Ground-state energy of a 1:1:1 mixture of point ions with Z = 1, 3 and 6 in 3 dimensions

Classical point ions of the species P, Q and R, with charges Z = 1, 3 and 6, fill space in the proportions 1:1:1. The pair energy is Z_i Z_j/r. A rigid background of charge density −1 neutralizes them, so a formula unit takes the volume 10. Bound E₀, the infimum of the energy per formula unit PQR over all periodic arrangements, with any cell.

Bounds are rounded outwards (lower ones down, upper ones up). Gaps and other differences come from the printed bounds.

Spread each charge over a ball of radius a. That can only lower the repulsions, and the smeared system's field energy is nonnegative. Undoing the self-energy and the change in the background's attraction leaves −3Z²/(5a) − 2πZa²/5 per particle (Onsager, Lieb and Narnhofer). With one radius for all, the best volume is ΣZ²/ΣZ = 46/10, so a = 1.032 and E₀ ≥ −40.128 (bounds use the unrounded a). It's better to let each cover just the background that it neutralizes, which gives −0.9Z²/a:
species | a | bound per particle | number
P | 0.62035 | −1.45080 | 1
Q | 0.89470 | −9.05332 | 1
R | 1.1273 | −28.74248 | 1
The sum is E₀ ≥ −39.2466.

Neutral crystals can coexist as thick slabs, and their energies add. The table gives Ewald energies per particle. It has the pure crystals and the best compounds tried (overall or for this composition), whose free parameters are tuned within a range.
formula | structure type | if unmixed | change | value, at most
P | bcc | – | – | −1.444230
Q | bcc | – | – | −9.012363
R | bcc | – | – | −28.612469
PR | rock salt | −15.028350 | −0.015 | −15.042922
PR | NiAs (c/a = 1.64) | −15.028350 | −0.012 | −15.040253
QR | CsCl | −18.812416 | −0.0027 | −18.815116
PQR | half-Heusler | −13.023021 | 0.13 | −12.893401
P₂R | AlB₂ (c/a = 1.01) | −10.500310 | −0.032 | −10.532600
Q₂R | MgCu₂ | −15.545732 | −0.033 | −15.578348
P₅Q | CaCu₅ (c/a = 0.71) | −2.705586 | −0.0021 | −2.707682
P₁₃R | NaZn₁₃ | −3.384819 | −0.0055 | −3.390347
The lowest combination with the right composition is (1/2) P₂R + (1/2) Q₂R, with E ≤ −39.1664. Here P₂R is P6/mmm with a = 2.093 and c/a = 1.008, R at (0, 0, 0), P at (1/3, 2/3, 1/2). Here Q₂R is Fd-3m (origin choice 1) with a = 4.579, R at (0, 0, 0), Q at (5/8, 5/8, 5/8). This state is 0.0802 above the better smearing bound. Overlaps account (from unrounded values) for under 0.1% (P–P), 4.3% (P–R), 4.8% (Q–Q), 2.9% (Q–R) and 15.9% (R–R), and field energy for the rest.

More generally, replace each pair energy by a smooth h_ij(r) that is no larger. If the matrix of Fourier transforms ĥ_ij(k) is positive semidefinite, the sum of h over all pairs and self-pairs is a sum of squares over k, so keeping k = 0 alone gives E₀ ≥ [Σ n_i n_j ∫(h_ij − v_ij)/10 − Σ n_i h_ii(0)]/2, where n = 1, 1, 1 and v_ij is the true pair energy. A semidefinite program takes h_ij as a Gaussian-smoothed pair energy plus a polynomial in r² times a Gaussian, and interval arithmetic verifies it. Its dual is the relaxed optimum, a set of neighbour shells (uncertified, and counted only above 0.02 neighbours) that no crystal need have. The uniform balls aren't among these functions, which is why a low degree can do worse. The table has the nearest shell of the pairs with R. Gaps are relative to the size of the upper bound.
method | R around P | R around Q | R around R | lower bound | gap | seconds (per Gaussian width)
one radius | – | – | – | −40.128 | 2.5% | –
own radii | – | – | – | −39.2466 | 0.20% | –
degree 3 | 4.92 at 1.69 | – | 13.5 at 2.13 | −39.425 | 0.66% | 0.4
degree 7 | 4.05 at 1.62 | 3.84 at 1.88 | 9.48 at 2.10 | −39.2097 | 0.11% | 0.8
degree 15 | 5.44 at 1.61 | 5.53 at 1.87 | 7.11 at 2.10 | −39.1901 | 0.061% | 1.2
degree 25 | 4.99 at 1.61 | 6.74 at 1.87 | 6.34 at 2.10 | −39.1895 | 0.059% | 2.6
So −39.1895 ≤ E₀ ≤ −39.1664. For comparison, P₂R has 3 P around P at 1.21, 6 R around P at 1.60 and 8 R around R at 2.09–2.11; Q₂R has 6 Q around Q at 1.62, 6 R around Q at 1.90 and 4 R around R at 1.98.

Do the species mix? For one species with Z = 1 at density 1, the same method proves an energy ε of at least −1.448107 per particle. By scaling, a fully separated state, whatever its crystals, has E ≥ Σ n Z^(5/3) ε ≥ −39.1740, and the pure crystals above give E ≤ −39.0690. No trial state here is below −39.1740, so the bounds only show that mixing saves at most 0.1205 per formula unit.